Order of two Bloch levels at Γ in a body-centred tetragonal lattice with space group I4/m

A particle in the infinite continuum has H = −∇² + V, with

V = 0.6 C₁ − C₂
C₁ = cos(2x + y) cos z + cos(x − 2y) cos z
C₂ = cos(2x − y) cos z + cos(x + 2y) cos z

The coordinates are the phases bᵢ·r of the conventional cell's reciprocal basis, so ∇² = ∂x² + ∂y² + 1.5∂z², with energies in units of ħ²b₁²/2m. Reciprocal vectors G = (h, j, l) have integer entries with h + j + l even, and |G|² = h² + j² + 1.5l².

At Bloch vector k = (0, 0, 0), sector A is even under (x, y, z) → (−y, x, −z), and odd under (x, y, −z). Sector B is even under (y, −x, z), and odd under (x, y, −z). Bound their lowest levels, E_A and E_B, and Δ = E_B − E_A.

Bounds are rounded outwards (lower ones down, upper ones up), and each term in a sum's upper bound is rounded up. Percentages and bounds on Δ come from the printed numbers.

Term by term V ≥ −(0.6×2 + 1×2) = −3.2, and subdividing the cell proves V ≥ v = −2.53.

Sector A has symmetrized waves of kinetic energy 2.5, 6.5, 6.5, …, of which six are needed.

function | kinetic energy t | mean square
f₁ = cos x sin z − cos y sin z | 2.5 | 1/2
f₂ = sin x sin y sin 2z | 8 | 1/8
f₃ = cos 2x sin 2z − cos 2y sin 2z | 10 | 1/2
f₄ = sin 2x sin 2y sin 2z | 14 | 1/8
f₅ = cos(3x + y) sin 2z − cos(x − 3y) sin 2z | 16 | 1/2
f₆ = cos(3x − y) sin 2z − cos(x + 3y) sin 2z | 16 | 1/2

C₁f₁ = −(1/2) f₂ − (1/4) f₃ + (1/2) f₄ + (1/4) f₅
C₂f₁ = (1/2) f₂ − (1/4) f₃ − (1/2) f₄ + (1/4) f₆
Vf₁ = −0.8 f₂ + 0.1 f₃ + 0.8 f₄ + 0.15 f₅ − 0.25 f₆

So f₁ has energy θ = 2.5, and squared couplings (after normalization) w₂ = 0.8²/4 = 0.16, w₃ = 0.1² = 0.01, w₄ = 0.8²/4 = 0.16, w₅ = 0.15² = 0.0225 and w₆ = 0.25² = 0.0625. Orthogonal to f₁, H ≥ t + v ≥ 6.5 − 2.53 = 3.97. By the Schur complement, any E below 3.97 with Σ w/(t + v − E) ≤ θ − E is a lower bound. At E = 2.42 the sum is 0.16/3.05 + 0.01/5.05 + 0.16/9.05 + 0.085/11.05 ≤ 0.0525 + 0.0020 + 0.0177 + 0.0077 = 0.0799, and θ − E = 0.08, so E_A ≥ 2.42. Temple's inequality, with variance Σw = 0.415 and the second level at least 3.97, gives 2.5 − 0.415/1.47 ≥ 2.217. V averages 0 in f₂, so f₁ + u f₂ has energy (2.5 − 0.4 u + 2 u²)/(1 + 0.25 u²), and u = 0.14 gives E_A ≤ 2.472.

Sector B starts at t = 2.5, 6, 6.5, …, of which six are needed.

function | t | mean square
g₁ = cos x sin z + cos y sin z | 2.5 | 1/2
g₂ = cos x cos y sin 2z | 8 | 1/8
g₃ = cos 2x sin 2z + cos 2y sin 2z | 10 | 1/2
g₄ = cos 2x cos 2y sin 2z | 14 | 1/8
g₅ = cos(3x + y) sin 2z + cos(x − 3y) sin 2z | 16 | 1/2
g₆ = cos(3x − y) sin 2z + cos(x + 3y) sin 2z | 16 | 1/2

C₁g₁ = (1/2) g₂ + (1/4) g₃ + (1/2) g₄ + (1/4) g₅
C₂g₁ = (1/2) g₂ + (1/4) g₃ + (1/2) g₄ + (1/4) g₆
Vg₁ = −0.2 g₂ − 0.1 g₃ − 0.2 g₄ + 0.15 g₅ − 0.25 g₆

Here θ = 2.5, and w₂ = 0.2²/4 = 0.01, w₃ = 0.1² = 0.01, w₄ = 0.2²/4 = 0.01, w₅ = 0.15² = 0.0225 and w₆ = 0.25² = 0.0625. E must stay below 6 − 2.53 = 3.47. At E = 2.485 the sum is 0.01/2.985 + 0.01/4.985 + 0.01/8.985 + 0.085/10.985 ≤ 0.0034 + 0.0021 + 0.0012 + 0.0078 = 0.0145, and θ − E = 0.015, so E_B ≥ 2.485. Temple's inequality, with variance Σw = 0.115, gives 2.5 − 0.115/0.97 ≥ 2.381. V averages 0 in g₆, so g₁ + u g₆ has energy (2.5 − 0.5 u + 16 u²)/(1 + u²), and u = 0.019 gives E_B ≤ 2.496.

So far 0.013 ≤ Δ ≤ 0.076, which already puts A lower. Now let P project on a sector's n functions of least kinetic energy, listed above or not. Ritz's upper bound ignores the rest. Schur's lower bound keeps the couplings to them, but lowers V to −2.53 among them. Aronszajn's lowers W = V + 2.53 ≥ 0 to WP(PWP)⁻¹PW, and also bounds the second level, which Temple's inequality needs.

sector | n | Ritz (upper) | Schur | Aronszajn | Temple | (upper − best lower)/splitting | time
A | 1 | 2.500 | 2.420 | 2.422 | 2.217 | 192% | 4 ms
A | 3 | 2.500 | 2.419 | 2.422 | 2.362 | 192% | 4 ms
A | 7 | 2.4556 | 2.4474 | 2.4475 | 2.4328 | 20% | 5 ms
A | 16 | 2.44908 | 2.44892 | 2.44892 | 2.44832 | 0.39% | 5 ms
A | 37 | 2.4489447 | 2.4489370 | 2.4489370 | 2.4488800 | 0.019% | 8 ms
A | 85 | 2.44893757 | 2.44893756 | 2.44893756 | 2.44893753 | 2.5×10⁻⁵% | 19 ms
B | 1 | 2.500 | 2.485 | 2.485 | 2.381 | 37% | 4 ms
B | 4 | 2.500 | 2.485 | 2.485 | 2.459 | 37% | 4 ms
B | 11 | 2.4960 | 2.4881 | 2.4882 | 2.4682 | 19% | 5 ms
B | 29 | 2.4896373 | 2.4896327 | 2.4896327 | 2.4895935 | 0.011% | 7 ms
B | 64 | 2.48963313 | 2.48963312 | 2.48963312 | 2.48963309 | 2.5×10⁻⁵% | 13 ms

Hence 0.04069555 ≤ Δ ≤ 0.04069557, and A is lower. Among all the levels at this k (uncertified), E_B is band 10.

First-order perturbation theory gives Δ = 0, missing the splitting. Second order gives 2.5 − 0.16/5.5 − 0.01/7.5 − 0.16/11.5 − 0.085/13.5 ≈ 2.449366 for A, which is provably too high, by about 1.1% of |Δ|. For B it gives 2.5 − 0.01/5.5 − 0.01/7.5 − 0.01/11.5 − 0.085/13.5 ≈ 2.489683, which is provably too high, by about 0.12% of |Δ|.

Against E_B ≈ 2.48963, at n = 11 the Ritz value, 2.49596, is 0.00633 too high and the Schur bound, 2.48818, is 0.00145 too low. The omitted part of the state has mean kinetic energy 16.01 and mean potential −0.05 (uncertified), where the bound assumes −2.53. Giving every omitted function the least of their kinetic energies, 16, leaves the Schur bound at 2.48818. Using the floor −3.2 instead makes the Schur bound 2.48767, which multiplies its error by 1.4.